The order of levels in a Coulomb potential with a 1/r⁴ core in three dimensions

(a) A particle in three dimensions has H = −∇² + V with V = 1/(4r⁴) − 4/r (ħ²/2m = 1). Let E(n, ℓ) be the level with n radial nodes and angular momentum ℓ ≥ 0. Place E(1, 0) among the nodeless levels E(0, ℓ).
(b) As in (a), with V = 1/(4r⁴) − 12/r.

Bounds are rounded outwards (lower ones down, upper ones up). Percentages come from the rounded numbers as printed.

(a) Sector ℓ = 0. Here ∇²ψ = ψ″ + 2ψ′/r, with weight r². Let ξ = P exp(−∫W dr) have one node. States that vanish at ξ's node form a subspace of codimension one, on which Barta's argument works on each side, so E(1, 0) ≥ inf U with U = Hξ/ξ = V + div W − W² + (2WP′ − ∇²P)/P and div W = W′ + 2W/r. W is chosen to cancel the pole, and primes mean d/dr. Take P = r − 5/3 and W = 23/30 − 25/(54r²). Then
  2WP′ − ∇²P = 23/15 − 2/r − 25/(27r²) = (23/(15r) + 5/(9r²))(r − 5/3)
  V + div W − W² = −529/900 − 37/(15r) + 115/(162r²) + 26/(729r⁴)
  U = −529/900 − 14/(15r) + 205/(162r²) + 26/(729r⁴)
  r⁴(U + 23/30) = 161r⁴/900 − 14r³/15 + 205r²/162 + 26/729 = (161/900)r²(r − 60/23)² + 179r²/3726 + 26/729 ≥ 0
so E(1, 0) ≥ −23/30 > −0.767.

Take φ = r^(3/2) e^(−r) and the orthogonal χ = (r − 3)φ. Matrix elements are taken as (g, Hh) = ∫(g′h′ + Vgh). Averaging over the normalized φ², ⟨rⁿ⁺¹⟩/⟨rⁿ⟩ = (n + 6)/2, so ⟨1/r⁴⟩ = 2/15, ⟨1/r³⟩ = 2/15, ⟨1/r²⟩ = 1/5, ⟨1/r⟩ = 2/5, ⟨r⟩ = 3 and ⟨r²⟩ = 21/2. Then
  (φ, Hφ) = ⟨1 − 7/r + 9/(4r²) + 1/(4r⁴)⟩ = 1 − 14/5 + 9/20 + 1/30 = −79/60
  (φ, Hχ) = ⟨r − 11 + 99/(4r) − 27/(4r²) + 1/(4r³) − 3/(4r⁴)⟩ = 3 − 11 + 99/10 − 27/20 + 1/30 − 1/10 = 29/60
  (χ, Hχ) = ⟨r² − 15r + 253/4 − 171/(2r) + 41/(2r²) − 3/(2r³) + 9/(4r⁴)⟩ = 21/2 − 45 + 253/4 − 171/5 + 41/10 − 1/5 + 3/10 = −5/4
  ‖χ‖² = ⟨r² − 6r + 9⟩ = 21/2 − 18 + 9 = 3/2
The Ritz values solve (E + 79/60)(E + 5/6) = 841/5400, so E(0, 0) ≤ −43/40 − √((29/120)² + 841/5400) < −1.537 and E(1, 0) ≤ −43/40 + √((29/120)² + 841/5400) < −0.612.

Sector ℓ = 1, where ψ = rf(r) times a harmonic and the weight is r⁴. Take f = φ = √r·e^(−r), so that f′/φ = 1/(2r) − 1. Averaging over the normalized φ², ⟨rⁿ⁺¹⟩/⟨rⁿ⟩ = (n + 6)/2, so ⟨1/r⁴⟩ = 2/15, ⟨1/r²⟩ = 1/5 and ⟨1/r⟩ = 2/5. Then
  kinetic = ⟨1 − 1/r + 1/(4r²)⟩ = 1 − 2/5 + 1/20 = 13/20
  potential = ⟨−4/r + 1/(4r⁴)⟩ = −8/5 + 1/30 = −47/30
and E(0, 1) ≤ 13/20 − 47/30 = −11/12 < −0.916.

Sector ℓ = 2, where ψ = r²f(r) times a harmonic and the weight is r⁶. Here H ≥ inf U with U = V + div W − W² and div W = W′ + 6W/r. For W = 2/3,
  div W = 4/r and W² = 4/9
  U = 1/(4r⁴) − 4/9
  r⁴(U + 4/9) = 1/4 ≥ 0
so E(0, 2) ≥ −4/9 > −0.445.

So E(0, 1) < E(1, 0) < E(0, 2), with −0.767 ≤ E(1, 0) ≤ −0.612, a width of 14% of its numerical height above E(0, 0). Numerically (uncertified), E(1, 0) ≈ −0.6398, E(0, 0) ≈ −1.7711, E(0, 1) ≈ −0.9296 and E(0, 2) ≈ −0.4423.

(b) Sector ℓ = 0. Here ∇²ψ = ψ″ + 2ψ′/r, with weight r². Take P = r − 4/5 and W = 2 − 12/(25r²). Then
  2WP′ − ∇²P = 4 − 2/r − 24/(25r²) = (4/r + 6/(5r²))(r − 4/5)
  V + div W − W² = −4 − 8/r + 48/(25r²) + 49/(2500r⁴)
  U = −4 − 4/r + 78/(25r²) + 49/(2500r⁴)
  r⁴(U + 16/3) = 4r⁴/3 − 4r³ + 78r²/25 + 49/2500 = (4/3)r²(r − 3/2)² + 3r²/25 + 49/2500 ≥ 0
so E(1, 0) ≥ −16/3 > −5.34.

Take φ = r² e^(−5r/2) and the orthogonal χ = (r − 7/5)φ. Averaging over the normalized φ², ⟨rⁿ⁺¹⟩/⟨rⁿ⟩ = (n + 7)/5, so ⟨1/r⁴⟩ = 125/72, ⟨1/r³⟩ = 25/24, ⟨1/r²⟩ = 5/6, ⟨1/r⟩ = 5/6, ⟨r⟩ = 7/5 and ⟨r²⟩ = 56/25. Then
  (φ, Hφ) = ⟨25/4 − 22/r + 4/r² + 1/(4r⁴)⟩ = 25/4 − 55/3 + 10/3 + 125/288 = −2395/288
  (φ, Hχ) = ⟨25r/4 − 133/4 + 184/(5r) − 28/(5r²) + 1/(4r³) − 7/(20r⁴)⟩ = 35/4 − 133/4 + 92/3 − 14/3 + 25/96 − 175/288 = 83/72
  (χ, Hχ) = ⟨25r²/4 − 89r/2 + 1797/20 − 1498/(25r) + 809/(100r²) − 7/(10r³) + 49/(100r⁴)⟩ = 14 − 623/10 + 1797/20 − 749/15 + 809/120 − 35/48 + 245/288 = −2189/1440
  ‖χ‖² = ⟨r² − 14r/5 + 49/25⟩ = 56/25 − 98/25 + 49/25 = 7/25
The Ritz values solve (E + 2395/288)(E + 10945/2016) = 172225/36288, so E(0, 0) ≤ −13855/2016 − √((485/336)² + 172225/36288) < −9.48 and E(1, 0) ≤ −13855/2016 + √((485/336)² + 172225/36288) < −4.25.

Sector ℓ = 1, where ψ = rf(r) times a harmonic and the weight is r⁴. Take f = φ = r e^(−3r), so that f′/φ = 1/r − 3. Averaging over the normalized φ², ⟨rⁿ⁺¹⟩/⟨rⁿ⟩ = (n + 7)/6, so ⟨1/r⁴⟩ = 18/5, ⟨1/r²⟩ = 6/5 and ⟨1/r⟩ = 1. Then
  kinetic = ⟨9 − 6/r + 1/r²⟩ = 9 − 6 + 6/5 = 21/5
  potential = ⟨−12/r + 1/(4r⁴)⟩ = −12 + 9/10 = −111/10
and E(0, 1) ≤ 21/5 − 111/10 = −69/10 = −6.9.

Sector ℓ = 2, where ψ = r²f(r) times a harmonic and the weight is r⁶. Here H ≥ inf U with U = V + div W − W² and div W = W′ + 6W/r. For W = 19/10,
  div W = 57/(5r) and W² = 361/100
  U = −361/100 − 3/(5r) + 1/(4r⁴)
  r⁴(U + 2797/700) = 27r⁴/70 − 3r³/5 + 1/4 = (r − 7/6)²(27r²/70 + 3r/10 + 7/40) + 17/1440 ≥ 0
so E(0, 2) ≥ −2797/700 > −4.00.

So E(0, 1) < E(1, 0) < E(0, 2), with −5.34 ≤ E(1, 0) ≤ −4.25, a width of 19% of its numerical height above E(0, 0). Numerically (uncertified), E(1, 0) ≈ −4.376, E(0, 0) ≈ −10.249, E(0, 1) ≈ −6.973 and E(0, 2) ≈ −3.863.